Exactly solvable pieces for the spin-3/2 Heisenberg model on the pendant-spin Shastry–Sutherland lattice, J = (1, 1, 1)

Spins 3/2 sit on the infinite Shastry–Sutherland lattice with one extra site hanging from every site. Its 2D cell has eight sites (A1 to A4, B1 to B4), and A2(−1,0) is A2 shifted by (−1,0) cells. Each cell's 14 bonds form three symmetry classes:
class 1, J₁ = 1: A1–A2, A1–A2(−1,0), A1–A4, A1–A4(0,1), A2–A3, A2–A3(0,1), A3–A4, A3–A4(1,0) (making a connected net)
class 2, J₂ = 1: A1–A3(−1,1), A2–A4 (making dimers)
class 3, J₃ = 1: A1–B4, A2–B3, A3–B1, A4–B2 (to the pendant sites, making dimers)
H = Σ J Sᵢ·Sⱼ counts each bond once, with ħ = 1. Bound the ground-state energy per site, e.

Decimal bounds are rounded outwards (lower ones down, upper ones up). Gaps and percentages come from the printed numbers.

Let cₖ be the mean of ⟨S·S⟩ over class k. The classes have 1, 1/4 and 1/2 bonds per site, so e = c₁ + (1/4)c₂ + (1/2)c₃. An operator inequality on a small piece, averaged over its symmetry copies, constrains c₁, c₂ and c₃ in any state. Minimizing e under such constraints gives a lower bound. A piece's sites are numbered as listed, and a sum of spins shares its letter with its quantum number.

Single bonds allow −15/4 ≤ c₁, c₂, c₃ ≤ 9/4, so e ≥ −105/16, with the optimum c = (−15/4, −15/4, −15/4).

Stars.
(a) On the three-arm star {A1, A2, B4, A3(−1,1)}, K = S₂+S₃+S₄ and T = S₁+K give S₁·K = (1/2)T(T+1) − (1/2)K(K+1) − 15/8, with minimum −33/4 at (K, T) = (9/2, 3) (next −27/4 at (7/2, 2), then −21/4 at (5/2, 1)). Its bonds 1–2 (class 1), 1–4 (class 2) and 1–3 (class 3) give c₁ + c₂ + c₃ ≥ −33/4, which the last optimum's −45/4 violates.
(b) On the four-arm star {A1, A2, A4, B4, A2(−1,0)}, K = S₂+S₃+S₄+S₅ and T = S₁+K give S₁·K = (1/2)T(T+1) − (1/2)K(K+1) − 15/8, with minimum −21/2 at (K, T) = (6, 9/2) (next −9 at (5, 7/2), then −15/2 at (4, 5/2)). Its bonds 1–2, 1–3, 1–5 (class 1) and 1–4 (class 3) give 3c₁ + c₃ ≥ −21/2, which the last optimum's −15 violates.
By (a) and (b), e = (1/4)(c₁ + c₂ + c₃) + (1/4)(3c₁ + c₃) ≥ −33/16 − 21/8 = −75/16, now at c = (−9/4, −9/4, −15/4).

Simplices.
(c) On the triangle {A1, A2, A4}, T = S₁+S₂+S₃ gives S₁·S₂ + S₁·S₃ + S₂·S₃ = (1/2)T(T+1) − 45/8, with minimum −21/4 at T = 1/2 (next −15/4 at 3/2, then −5/4 at 5/2). Its bonds 1–2, 1–3 (class 1) and 2–3 (class 2) give 2c₁ + c₂ ≥ −21/4, which the last optimum's −27/4 violates.
By c₃ ≥ −15/4, (b) and (c), e = (1/3)c₃ + (1/6)(3c₁ + c₃) + (1/4)(2c₁ + c₂) ≥ −5/4 − 7/4 − 21/16 = −69/16, now at c = (−9/4, −3/4, −15/4).

Complete multipartite pieces.
(d) On the square {A1, A3, A2, A4} (opposite corners first), K = S₁+S₂, L = S₃+S₄ and T = K+L give K·L = (1/2)T(T+1) − (1/2)L(L+1) − (1/2)K(K+1), with minimum −12 at (K, L, T) = (3, 3, 0) (next −11 at (3, 3, 1)). Its four bonds of class 1 give 4c₁ ≥ −12, which the last optimum's −9 satisfies.
They gain nothing, as c = (−9/4, −3/4, −15/4) still satisfies the one inequality kept for these pieces.

Pieces with weighted inner bonds.
(e) On the tailed triangle {A1, B4, A2, A4}, K = S₃+S₄, L = S₂+K and T = S₁+L give 2S₁·L + S₃·S₄ = T(T+1) − L(L+1) + (1/2)K(K+1) − 15/2, with minimum −57/4 at (K, L, T) = (2, 7/2, 2) and (3, 9/2, 3) (next −53/4 at (1, 5/2, 1)). Its bonds 1–3, 1–4 (class 1), 3–4 (class 2) and 1–2 (class 3), counted with their weights, give 4c₁ + c₂ + 2c₃ ≥ −57/4, which the last optimum's −69/4 violates.
By (e), e = (1/4)(4c₁ + c₂ + 2c₃) ≥ −57/16, now at c = (−7/4, −1/4, −7/2).

Trial states give upper bounds.
Put A2, A4, B1 and B4 down and A1, A3, B2 and B3 up in every cell. Then 8 of 8, 0 of 2 and 4 of 4 bonds are antiparallel, so c = (−9/4, 9/4, −9/4) and e ≤ −45/16 = −2.8125.
On each antiparallel bond, with i up and j down, now apply exp(−2iθ SˣᵢSʸⱼ), and write s = sin θ, u = cos θ. These gates commute, and a partner of spin S shortens a site's mean spin by u^(2S). Summing 2S over a site's partners gives m = 15 (A1, A2, A3, A4) and 3 (B1, B2, B3, B4). With g = uᵐ⁻¹, a gated bond's ⟨S·S⟩ is multiplied by gᵢgⱼ + s(gᵢ + gⱼ), and any other's by u^(2S) for each partner that its ends don't share:
  c₁ = −(9/4)u²⁸ − (9/2)su¹⁴
  c₂ = (9/4)u¹⁸
  c₃ = −(9/4)u¹⁶ − (9/4)su² − (9/4)su¹⁴
At s = 0.09, c ≈ (−2.3904, 2.0912, −2.5004) and e ≤ −3.1178.

Each row keeps the pieces above it, except in the last column. Gaps run from the exact fractions above to the −3.1178 of the gated state, relative to its magnitude.
pieces added | inequalities kept for these pieces (the strongest for each left side) | e ≥ | gap | e ≥ from these and single bonds
single bonds | 6 | −6.5625 | 110% | −6.5625
stars | 13 | −4.6875 | 50% | −4.6875
simplices | 1 | −4.3125 | 38% | −5.0625
complete multipartite pieces | 1 | −4.3125 | 38% | −5.8125
pieces with weighted inner bonds | 182 | −3.5625 | 14% | −3.5625
The last column also rests on:
  for simplices, e = (1/2)c₁ + (1/2)c₃ + (1/4)(2c₁ + c₂) ≥ −15/8 − 15/8 − 21/16 = −81/16
  for complete multipartite pieces, e = (1/4)c₂ + (1/2)c₃ + (1/4)(4c₁) ≥ −15/16 − 15/8 − 3 = −93/16
Of the inequalities kept in all rows together, 192 aren't printed above, as no bound in the table needs them.

So −3.5625 ≤ e ≤ −3.1178. With e ≤ −3.1178, the inequalities above force −3.000 ≤ c₁ ≤ −0.305; c₃ ≤ −0.610.

Varying J₂ alone also uses:
  8c₁ + 3c₂ + 4c₃ ≥ −117/4, from weights 4 (1–2, 1–3, 1–4) and 3 (3–4) on the tailed triangle {A1, B4, A2, A4}
  7c₁ + 4c₂ + 4c₃ ≥ −117/4, from weights 4 (1–2, 1–3, 1–4) and 3 (3–4) on the tailed triangle {A1, B4, A2(−1,0), A3(−1,1)}
  68c₁ + 21c₂ + 14c₃ ≥ −693/4, from weights 14 (1–2, 1–3, 1–4, 1–5, 1–6, 1–7), 7 (3–4) and 6 (5–6, 5–7) on the 7-site piece {A1, B4, A2, A4, A3(−1,1), A2(−1,0), A4(0,1)}
The bound is then a broken line:
J₂ | optimal c | e ≥
0 to 1 | (−9/4, 9/4, −15/4) | −33/8 + (9/16)J₂
1 to 3/2 | (−3/2, −3/4, −15/4) | −27/8 − (3/16)J₂
3/2 to 2 | (−567/404, −567/404, −1395/404) | −2529/808 − (567/1616)J₂